Consistent marginals for the spin-½ Heisenberg chain with a field along z

Each site n ∈ ℤ has a spin Sₙ of length ½ (ħ = 1), and

H = Σₙ [Sₙ·Sₙ₊₁ − 0.25 Sᶻₙ].

Bound the ground-state energy per site, e, by requiring a cluster's density matrix to look translation invariant.

Gaps and percentages come from the printed, rounded numbers, unless stated otherwise.

On S₁…S₅, sharing each term equally among its copies gives

K = (1/4) (S₁·S₂ + S₂·S₃ + S₃·S₄ + S₄·S₅) − (1/20) (Sᶻ₁ + Sᶻ₂ + Sᶻ₃ + Sᶻ₄ + Sᶻ₅),

whose translates add up to H. The lowest sectors of K begin at −0.457 for total Sᶻ = −½ (10 states), −0.5070 for ½ (10) and −0.277 for 3/2 (5). So e ≥ −0.5070 (bounds are verified and rounded outwards). Averaged over translations, the true state has the same reduced density matrix (marginal) on S₁…S₄ and S₂…S₅, and minimizing ⟨K⟩ under that condition raises the bound to −0.4685. To see what matters, each row below requires one more operator to have the same mean on all its copies in the cluster. Each was picked for its gain and simplicity, from up to 13 tried at that step.

operator | copies' means in the previous optimal density matrix | e ≥ | part of the full gain so far | lost if only this row is dropped (from unrounded values)
SᶻₙSᶻₙ₊₁Sᶻₙ₊₂ | −0.10, 0.02, −0.10 | −0.48471 | 58% | 2%
Sₙ·Sₙ₊₁ | −0.57, −0.39, −0.39, −0.57 | −0.4730 | 88% | 36%
Sᶻₙ | 0.060, 0.051, 0.001, 0.051, 0.060 | −0.4715 | 92% | 5%
SᶻₙSˣₙ₊₁Sˣₙ₊₂ + SᶻₙSʸₙ₊₁Sʸₙ₊₂ | −0.030, −0.031, −0.035 | −0.4708 | 94% | 4%
SˣₙSᶻₙ₊₁Sˣₙ₊₃ + SʸₙSᶻₙ₊₁Sʸₙ₊₃ | −0.007, 0.002 | −0.4700 | 96% | 2%

The multipliers of these conditions add terms that cancel between translates. Rounded, they give the certificate

K′ = 0.14 S₁·S₂ + 0.325 S₂·S₃ + 0.37 S₃·S₄ + 0.165 S₄·S₅ + 0.175 Sᶻ₁ − 0.01 Sᶻ₂ − 0.245 Sᶻ₃ − 0.22 Sᶻ₄ + 0.05 Sᶻ₅ − 0.12 Sᶻ₁Sᶻ₂Sᶻ₃ − 0.34 Sᶻ₂Sᶻ₃Sᶻ₄ + 0.46 Sᶻ₃Sᶻ₄Sᶻ₅ + 0.465 (Sᶻ₁Sˣ₂Sˣ₃ + Sᶻ₁Sʸ₂Sʸ₃) − 0.02 (Sᶻ₂Sˣ₃Sˣ₄ + Sᶻ₂Sʸ₃Sʸ₄) − 0.445 (Sᶻ₃Sˣ₄Sˣ₅ + Sᶻ₃Sʸ₄Sʸ₅) − 0.14 (Sˣ₁Sᶻ₂Sˣ₄ + Sʸ₁Sᶻ₂Sʸ₄) + 0.14 (Sˣ₂Sᶻ₃Sˣ₅ + Sʸ₂Sᶻ₃Sʸ₅).

The lowest sectors of K′ begin at −0.371 for total Sᶻ = −3/2, −0.4699 for −½ and −0.4703 for ½. So e ≥ −0.4703. The last row's −0.4700 uses the multipliers before rounding, and the full −0.4685 uses all the conditions, in separate certificates.

Matrix-product states of bond dimension χ give e ≤ −0.431 (χ = 2), −0.444 (χ = 4) and −0.446 (χ = 8 to 32). The best product state found has −0.258, so the correlation energy is about 0.188. The table's three lower bounds impose no condition, equal means for the terms of H, and equal marginals. The gap from the third to −0.446 is given relative to the correlation energy.

cluster | states | no condition | terms of H | marginals | gap | time
S₁S₂ | 4 | −0.75 | −0.75 | −0.75 | 162% | 0.02 s
S₁S₂S₃ | 8 | −13/24 | −0.505 | −0.505 | 31% | 0.04 s
S₁…S₄ | 16 | −0.539 | −0.5 | −0.5 | 29% | 0.04 s
S₁…S₅ | 32 | −0.5070 | −0.4715 | −0.4685 | 12% | 0.07 s
S₁…S₆ | 64 | −0.499 | −0.468 | −0.468 | 12% | 0.07 s
S₁…S₇ | 128 | −0.491 | −0.461 | −0.459 | 6.9% | 0.2 s
S₁…S₈ | 256 | −0.483 | −0.458 | −0.457 | 5.9% | 2 s

Hence −0.457 ≤ e ≤ −0.446. The lower bound comes from the marginals on S₁…S₈, by a separate certificate that is not printed. On S₁…S₈, operators outside H close 8% of the gap left at −0.458.

uncertified mean | optimum on 5 spins | on 8 | trial state
Sₙ·Sₙ₊₁ | −0.462 | −0.453 | −0.439
Sᶻₙ | 0.026 | 0.016 | 0.029
SᶻₙSᶻₙ₊₁Sᶻₙ₊₂ | −0.017 | −0.010 | −0.016
SᶻₙSˣₙ₊₁Sˣₙ₊₂ + SᶻₙSʸₙ₊₁Sʸₙ₊₂ | −0.023 | −0.014 | −0.023
SˣₙSᶻₙ₊₁Sˣₙ₊₃ + SʸₙSᶻₙ₊₁Sʸₙ₊₃ | −0.003 | −0.001 | −0.003

The optimum has entropy 1.06 bits on S₁…S₅ but 1.34 on S₁…S₄, a drop that no translation-invariant state can have. On S₁…S₈ the drop is 0.67 bits.

With coefficient g on O = Sᶻₙ, equal marginals within S₁…S₇ and freshly optimized trial states with χ ≤ 16 give:

g | e ≥ | e ≤ | product state | gap | ⟨O⟩ at the optimum | in the trial state
−0.125 | −0.457 | −0.443 | −0.252 | 7.3% | 0.000 | 0.014
−0.25 | −0.459 | −0.446 | −0.258 | 6.9% | 0.030 | 0.029
−0.375 | −0.465 | −0.451 | −0.268 | 7.7% | 0.071 | 0.044
−0.5 | −0.474 | −0.457 | −0.281 | 9.7% | 0.071 | 0.060
−0.75 | −0.492 | −0.476 | −0.320 | 10% | 0.072 | 0.094